Blume–Emery–Griffiths model on the kagome lattice, with J₁, J₂, J₃′, K₁, h and D

The infinite kagome lattice consists of the integer points (x, y) with x and y not both even, with metric R² = x² + xy + y². Each site has a spin S = 0 or ±1, and H = Σ J SᵢSⱼ + Σ K Sᵢ²Sⱼ² + Σ D Sᵢ² − Σ h Sᵢ, counting each pair once, with couplings labelled by symmetry class.

class | R² | example | pairs per site
1 | 1 | (1,0) to (0,1) | 2
2 | 3 | (−1,0) to (0,1) | 2
3′ | 4 | (−1,0) to (1,0), no site at its midpoint | 1

Bound the ground-state energy per site, E₀, for (J₁, J₂, J₃′, K₁, h, D) = (−6, 3, 2, −5, 1, 2), (4, −2, 1, −2, 5, −1), (4, −2, −1, 3, 8, 4), (−20, 18, 7, 21, 68, 54), (10, 2, 3, −3, 3, 1), (6, 1, 1, −5, 28, 7) and (4, 1, 1, 3, 4, 3).

With spatial averages M = ⟨S⟩, Q = ⟨S²⟩, C = ⟨SᵢSⱼ⟩ and X = ⟨Sᵢ²Sⱼ²⟩, the energy per site is E = 2J₁C₁ + 2J₂C₂ + J₃′C₃′ + 2K₁X₁ − hM + DQ. An inequality that holds in every state of a small cluster can be averaged over all the cluster's symmetry images. That makes it a linear constraint on these moments in any configuration, periodic or not. Below, a, b, c, … are the values on a cluster's sites, in order, and brackets give the classes of their pairs. Each step adds a constraint that the last optimum violates, and minimizes E again. The steps were picked from a wider search, with the final certificate known.

For (−6, 3, 2, −5, 1, 2), E = −M + 2Q − 12C₁ + 6C₂ + 2C₃′ − 10X₁. Term by term, E ≥ −31 at the moments (M, Q, C₁, C₂, C₃′, X₁) = (1, 0, 1, −1, −1, 1).
On the site a (1,0), the integer N = a has ⟨N⟩ = M and ⟨N²⟩ = Q, so N(N−1) ≥ 0 gives L₁ = −M + Q ≥ 0. It was −1 at the last optimum; now linear programming gives E ≥ −30 at (0, 0, 1, −1, −1, 1).
On (−1,0), (1,0) [in class 3′], (a+b)(a+b−1) ≥ 0 gives L₂ = −M + Q + C₃′ ≥ 0. It was −1; now E ≥ −29 at (−1, 0, 1, −1, −1, 1).
On (−1,0), (0,1) [in class 2], (a+b)(a+b+1) ≥ 0 gives L₃ = M + Q + C₂ ≥ 0. It was −2; now E ≥ −28 at (0, 1, 1, −1, −1, 1).
On the triangle a (1,0), b (−1,1), c (0,1) [ac, bc in class 1; ab in 2], (a+b−c)(a+b−c−1) ≥ 0 gives L₄ = −M + 3Q − 4C₁ + 2C₂ ≥ 0. It was −3; now E ≥ −21 at (−1, 1, 1, 0, −1, 1).
On the sites of L₂, a + b + ab ≥ −1 in all 3² states, so L₅ = 1 + 2M + C₃′ ≥ 0. It was −2; now E ≥ −19 at (0, 1, 1, 1/2, −1, 1).
On the sites of L₄, a² + b² + 2c² + 2ab − 2ac − 2bc − a²c² − b²c² ≥ 0 in all 3³ states, so L₆ = 2Q − 2C₁ + C₂ − X₁ ≥ 0. It was −1/2; now E ≥ −16 at (0, 1, 1, 1, −1, 1).
The certificate is E + 16 = L₂ + 6L₆ + 11(1 − Q) + (1 + C₃′) + 4(1 − X₁), in which no term is negative. From above, a search of periodic cells suggests S = −1 at (1,0), (0,1), (1,1), (2,1), (3,1), (3,2); otherwise S = +1, with periods (4,0), (0,4) (12-site 2×2 cell). Per cell SᵢSⱼ sums to 8 over 24, −8 over 24 and −12 over 12 pairs, and the moments are (0, 1, 1/3, −1/3, −1, 1), so E₀ = −16.
Relative to the ordering energy (a uniformly random configuration’s energy minus this one’s), −28/9 + 16 = 116/9, the gap went 116%, 109%, 101%, 93%, 39%, 23%, 0, and dropping one constraint reopens it to 7.8% (L₂) or 23% (L₆). The simpler choice of S = +1 everywhere has moments (1, 1, 1, 1, 1, 1), so the certificate's nonzero terms are L₂ = 1 and 1 + C₃′ = 2, and it lies 1 + 2 = 3 above the lower bound.

For (4, −2, 1, −2, 5, −1), E = −5M − Q + 8C₁ − 4C₂ + C₃′ − 4X₁. With L₁ to L₆, E ≥ −22 at (1, 1, −1, 1, 0, 1).
On (1,0), (0,1) [in class 1], (a+b)(a+b−1) ≥ 0 gives L₇ = −M + Q + C₁ ≥ 0. It was −1; now E ≥ −18 at (0, 1, −1, 1, −1, 1).
On (1,0), (0,1), (1,1) [all pairs in class 1], (a+b+c)(a+b+c−1) ≥ 0 gives L₈ = −M + Q + 2C₁ ≥ 0. It was −1; now E ≥ −14 at (1, 1, 0, 1, 0, 1).
On the sites of L₂, −a − b + ab ≥ −1 in all 3² states, so L₉ = 1 − 2M + C₃′ ≥ 0. It was −1, but (0, 1, −1/2, 1, −1, 1) still reaches −14.
On (−1,0), (1,0), (0,1) [bc in 1; ac in 2; ab in 3′], (3a+b−2c)(3a+b−2c−1) ≥ 0 gives L₁₀ = −M + 7Q − 2C₁ − 6C₂ + 3C₃′ ≥ 0. It was −1; now E ≥ −55/4 at (1/4, 1, −3/8, 1, −1/2, 1).
On the sites of L₁₀, b² + c² + ab − ac − bc − b²c² ≥ 0 in all 3³ states, so L₁₁ = 2Q − C₁ − C₂ + C₃′ − X₁ ≥ 0. It was −1/8; now E ≥ −41/3 at (1/3, 1, −1/3, 1, −1/3, 1).
The certificate is E + 41/3 = (13/3)L₈ + (1/3)L₉ + (2/3)L₁₁ + (20/3)(1 − Q) + (10/3)(1 − C₂) + (10/3)(1 − X₁). Take S = −1 where x − y ≡ 0 mod 3; otherwise S = +1 (9-site √3×√3 cell). Per cell SᵢSⱼ sums to −6 over 18, 18 over 18 and −3 over 9 pairs, which matches the optimum, so E₀ = −41/3.
Relative to the ordering energy, −22/9 + 41/3 = 101/9, the gap went 74%, 39%, 3.0%, 3.0%, 0.74%, 0, and dropping one constraint reopens it to 39% (L₈), 3.0% (L₉) or 0.74% (L₁₁). For general couplings the multipliers are (4J₁ + 2J₃′ − h)/3 on L₈, (2h − 2J₁ − J₃′)/3 on L₉, (2J₁ + 4J₃′ − 2h)/3 on L₁₁, (8J₁ + 10J₃′ − 5h − 3D)/3 on (1 − Q), (2h − 2J₁ − 6J₂ − 4J₃′)/3 on (1 − C₂) and (2h − 2J₁ − 4J₃′ − 6K₁)/3 on (1 − X₁). Varying h alone, the proof holds for 9/2 ≤ h ≤ 6.

For (4, −2, −1, 3, 8, 4), E = −8M + 4Q + 8C₁ − 4C₂ − C₃′ + 6X₁. With L₁ to L₁₁, E ≥ −9 at (1, 1, 0, 1, 1, 0).
On the sites of L₇, −a² − b² + a²b² ≥ −1 in all 3² states, so L₁₂ = 1 − 2Q + X₁ ≥ 0. It was −1; now E ≥ −7 at (1/2, 1/2, 0, 1, 1, 0).
On the sites of L₃, (b−a)(b−a−1) ≥ 0 gives L₁₃ = Q − C₂ ≥ 0. It was −1/2; now E ≥ −5 at (1/2, 1/2, 0, 1/2, 1, 0).
On the sites of L₂, (a−b)(a−b−1) ≥ 0 gives L₁₄ = Q − C₃′ ≥ 0. It was −1/2; now E ≥ −9/2 at (1/2, 1/2, 0, 1/2, 1/2, 0).
On the sites of L₁₀, (b+c−a)(b+c−a−1) ≥ 0 gives L₁₅ = −M + 3Q + 2C₁ − 2C₂ − 2C₃′ ≥ 0. It was −1; now E ≥ −4 at (1/2, 1/2, 0, 1/2, 0, 0).
On the sites of L₈, −a² − b² − c² + a²b² + a²c² + b²c² ≥ −1 in all 3³ states, so L₁₆ = 1 − 3Q + 3X₁ ≥ 0. It was −1/2; now E ≥ −3 at (1/2, 1/2, 0, 1/2, 0, 1/6).
On the sites of L₇, −a − b + a² + b² + ab − a²b² ≥ 0 in all 3² states, so L₁₇ = −2M + 2Q + C₁ − X₁ ≥ 0. It was −1/6; now E ≥ −8/3 at (1/3, 1/3, 0, 1/3, 0, 0).
The certificate is E + 8/3 = L₁ + (5/2)L₈ + 3L₁₃ + (1/2)L₁₅ + (8/3)L₁₆ + 2L₁₇. Take S = +1 where x − y ≡ 0 mod 3; otherwise S = 0 (9-site √3×√3 cell). Per cell SᵢSⱼ sums to 0 over 18, 6 over 18 and 0 over 9 pairs, which matches the optimum, so E₀ = −8/3.
Relative to the ordering energy, 16/3 + 8/3 = 8, the gap went 79%, 54%, 29%, 23%, 17%, 4.2%, 0, and dropping one constraint reopens it to 6.3% (L₈), 5.6% (L₁₅), 17% (L₁₆) or 4.2% (L₁₇). Dropping just L₁ or L₁₃ costs nothing. As M = 1/3 + (1/2)L₁ + (1/2)L₈ − (1/3)L₁₆ − L₁₇, any configuration within ε of E₀ has 1/3 − (1/2)ε ≤ M ≤ 1/3 + (1/2)ε.

For (−20, 18, 7, 21, 68, 54), E = −68M + 54Q − 40C₁ + 36C₂ + 7C₃′ + 42X₁. With L₁ to L₁₇, E ≥ −50/3 at (1/3, 1/3, 0, −1/3, 0, 0).
On the sites of L₃, (a+b)(a+b−1) ≥ 0 gives L₁₈ = −M + Q + C₂ ≥ 0. It was −1/3; now E ≥ −34/3 at (1/3, 1/3, 1/6, 0, 0, 0).
On the sites of L₇, −ab + a²b² ≥ 0 in all 3² states, so L₁₉ = −C₁ + X₁ ≥ 0. It was −1/6; now E ≥ −20/3 at (1/2, 1/2, 1/6, 0, 0, 1/6).
On (1,−1), (−1,0), (0,1) [all pairs in class 2], (a+b+c−1)(a+b+c−2) ≥ 0 gives L₂₀ = 2 − 9M + 3Q + 6C₂ ≥ 0. It was −1; now E ≥ −14/3 at (1/3, 1/3, 0, 0, 0, 0).
On the rectangle a (0,−1), b (−1,0), c (1,0), d (0,1) [ab, cd in 1; ac, bd in 2; ad, bc in 3′], N = a+b+c+d has ⟨N⟩ = 4M and ⟨N²⟩ = 4Q + 4C₁ + 4C₂ + 4C₃′, so (N−1)(N−2) ≥ 0 gives L₂₁ = 1 − 6M + 2Q + 2C₁ + 2C₂ + 2C₃′ ≥ 0. It was −1/3; now E ≥ −13/3 at (1/3, 1/3, 1/6, 0, 0, 1/6).
The certificate is E + 13/3 = 18L₁ + 5L₂ + 24L₁₈ + 42L₁₉ + (5/3)L₂₀ + L₂₁. Take S = +1 where y ≡ 1 mod 4; otherwise S = 0 (6-site cell). Per cell SᵢSⱼ sums to 2 over 12, 0 over 12 and 0 over 6 pairs, which matches the optimum, so E₀ = −13/3.
Relative to the ordering energy, 164/3 + 13/3 = 59, the gap went 21%, 12%, 4.0%, 0.56%, 0, and dropping one constraint reopens it to 6.8% (L₁₈), 12% (L₁₉), 1.4% (L₂₀) or 0.56% (L₂₁). Dropping just L₁ or L₂ costs nothing. For general couplings the multipliers are (h + D − 4J₂ − 2J₃′)/2 on L₁, J₃′ − 2J₁ − 2K₁ on L₂, 2J₁ + 2J₂ + 2K₁ − h + D on L₁₈, 2K₁ on L₁₉, (h − 4J₁ − 4K₁ − D)/6 on L₂₀ and J₁ + K₁ on L₂₁. Varying h alone, the proof holds for 58 ≤ h ≤ 92.

For (10, 2, 3, −3, 3, 1), E = −3M + Q + 20C₁ + 4C₂ + 3C₃′ − 6X₁. With L₁ to L₂₁, E ≥ −236/11 at (−2/11, 1, −13/22, −9/11, −7/11, 1).
On the sites of L₈, (a+b+c)(a+b+c+1) ≥ 0 gives L₂₂ = M + Q + 2C₁ ≥ 0. It was −4/11; now E ≥ −113/6 at (0, 1, −1/2, −5/6, −1/6, 1).
On the sites of L₂₀, (a+b+c)(a+b+c−1) ≥ 0 gives L₂₃ = −M + Q + 2C₂ ≥ 0. It was −2/3; now E ≥ −37/2 at (0, 1, −1/2, −1/2, −1/2, 1).
On the sites of L₈, 2a² + 2b² + 2c² + 3ab + 3ac + 3bc − a²b² − a²c² − b²c² ≥ 0 in all 3³ states, so L₂₄ = 2Q + 3C₁ − X₁ ≥ 0. It was −1/2; now E ≥ −436/27 at (−2/27, 1, −1/3, −29/54, −23/27, 1).
On the sites of L₁₀, (a+b+c)(a+b+c−1) ≥ 0 gives L₂₅ = −3M + 3Q + 2C₁ + 2C₂ + 2C₃′ ≥ 0. It was −2/9; now E ≥ −143/9 at (−1/9, 1, −1/3, −5/9, −7/9, 1).
On the regular hexagon a (0,−1), b (1,−1), c (−1,0), d (1,0), e (−1,1), f (0,1) [ab, ac, bd, ce, df, ef in 1; ad, ae, bc, bf, cf, de in 2; af, be, cd in 3′], N = a+b+c+d+e+f has ⟨N⟩ = 6M and ⟨N²⟩ = 6Q + 12C₁ + 12C₂ + 6C₃′, so N(N−1) ≥ 0 gives L₂₆ = −M + Q + 2C₁ + 2C₂ + C₃′ ≥ 0. It was −13/9; now E ≥ −40/3 at (0, 1, −1/3, 1/3, −1, 1).
The certificate is E + 40/3 = (1/2)L₉ + (16/3)L₂₄ + 2L₂₆ + (35/3)(1 − Q) + (1/2)(1 + C₃′) + (2/3)(1 − X₁). Take S = −1 at (1,0), (0,1), (2,1), (1,2), (1,3), (3,3); otherwise S = +1, with periods (4,0), (0,4) (12-site 2×2 cell). Per cell SᵢSⱼ sums to −8 over 24, 8 over 24 and −12 over 12 pairs, which matches the optimum, so E₀ = −40/3.
Relative to the ordering energy, −2 + 40/3 = 34/3, the gap went 72%, 49%, 46%, 25%, 23%, 0, and dropping one constraint reopens it to 24% (L₂₄) or 23% (L₂₆). Dropping just L₉ costs nothing. As M = −(1/2)L₉ + (1/2)(1 + C₃′), any configuration within ε of E₀ has −ε ≤ M ≤ ε.

For (6, 1, 1, −5, 28, 7), E = −28M + 7Q + 12C₁ + 2C₂ + C₃′ − 10X₁. With L₁ to L₂₆, E ≥ −257/15 at (8/15, 1, 1/15, −1/30, 1/15, 1).
On the sites of L₃, −a − b + ab ≥ −1 in all 3² states, so L₂₇ = 1 − 2M + C₂ ≥ 0. It was −1/10; now E ≥ −17 at (1/2, 1, 0, 0, 0, 1).
On the sites of L₂₆, N = a+b+c+d+e+f has ⟨N⟩ = 6M and ⟨N²⟩ = 6Q + 12C₁ + 12C₂ + 6C₃′, so (N−3)(N−4) ≥ 0 gives L₂₈ = 2 − 7M + Q + 2C₁ + 2C₂ + C₃′ ≥ 0. It was −1/2; now E ≥ −50/3 at (2/3, 1, 1/3, 1/3, 1/3, 1).
The certificate is E + 50/3 = (1/3)L₉ + (2/3)L₁₂ + (32/3)L₁₇ + (2/3)L₂₇ + (2/3)L₂₈ + (41/3)(1 − Q). Take S = −1 at (0,1); otherwise S = +1, with periods (2,0), (−2,4) (6-site cell). Per cell SᵢSⱼ sums to 4 over 12, 4 over 12 and 2 over 6 pairs, which matches the optimum, so E₀ = −50/3.
Relative to the ordering energy, 2/9 + 50/3 = 152/9, the gap went 2.8%, 2.0%, 0, and dropping one constraint reopens it to 0.79% (L₉), 1.2% (L₁₂), 26% (L₁₇), 0.99% (L₂₇) or 2.0% (L₂₈). For general couplings the multipliers are (J₃′ + h − 4J₁ − 4J₂)/3 on L₉, (6K₁ + 2h − 2J₁ − 8J₂ − 4J₃′)/3 on L₁₂, (2h − 2J₁ − 8J₂ − 4J₃′)/3 on L₁₇, (2h − 8J₁ − 2J₂ − 4J₃′)/3 on L₂₇, (4J₁ + 4J₂ + 2J₃′ − h)/3 on L₂₈ and (4J₁ + 4J₂ + 2J₃′ − 12K₁ − h − 3D)/3 on (1 − Q). Varying h alone, the proof holds for 27 ≤ h ≤ 30. Above 30 the structure is beaten by S = +1 everywhere, with moments (1, 1, 1, 1, 1, 1).

For (4, 1, 1, 3, 4, 3), E = −4M + 3Q + 8C₁ + 2C₂ + C₃′ + 6X₁. With L₁ to L₂₈, E ≥ −1/3 at (5/18, 1/3, −1/36, −1/36, 1/18, 0).
On the sites of L₇, ab + a²b² ≥ 0 in all 3² states, so L₂₉ = C₁ + X₁ ≥ 0. It was −1/36; now E ≥ −1/4 at (1/4, 1/4, 0, 0, 0, 0).
On the sites of L₂₆, N = a+b+c+d+e+f has ⟨N⟩ = 6M and ⟨N²⟩ = 6Q + 12C₁ + 12C₂ + 6C₃′, so (N−1)(N−2) ≥ 0 gives L₃₀ = 1 − 9M + 3Q + 6C₁ + 6C₂ + 3C₃′ ≥ 0. It was −1/2; now E ≥ −1/6 at (1/6, 1/6, 0, 0, 0, 0).
The certificate is E + 1/6 = 2L₈ + (1/2)L₂₆ + 2L₂₉ + (1/6)L₃₀ + 4X₁. Take S = +1 at (0,1); otherwise S = 0, with periods (2,0), (−2,4) (6-site cell). Per cell SᵢSⱼ sums to 0 over 12, 0 over 12 and 0 over 6 pairs, which matches the optimum, so E₀ = −1/6.
Relative to the ordering energy, 14/3 + 1/6 = 29/6, the gap went 3.4%, 1.7%, 0, and dropping one constraint reopens it to 3.4% (L₂₉) or 1.7% (L₃₀). Dropping just L₈ or L₂₆ costs nothing. The simpler choice of S = +1 where y ≡ 0 mod 2; otherwise S = 0 (3-site cell) has moments (1/3, 1/3, 0, 0, 1/3, 0), so the certificate's nonzero term is L₂₆ = 1/3, and it lies (1/2)·(1/3) = 1/6 above the lower bound.

The searches whose results were kept took 0.4 s.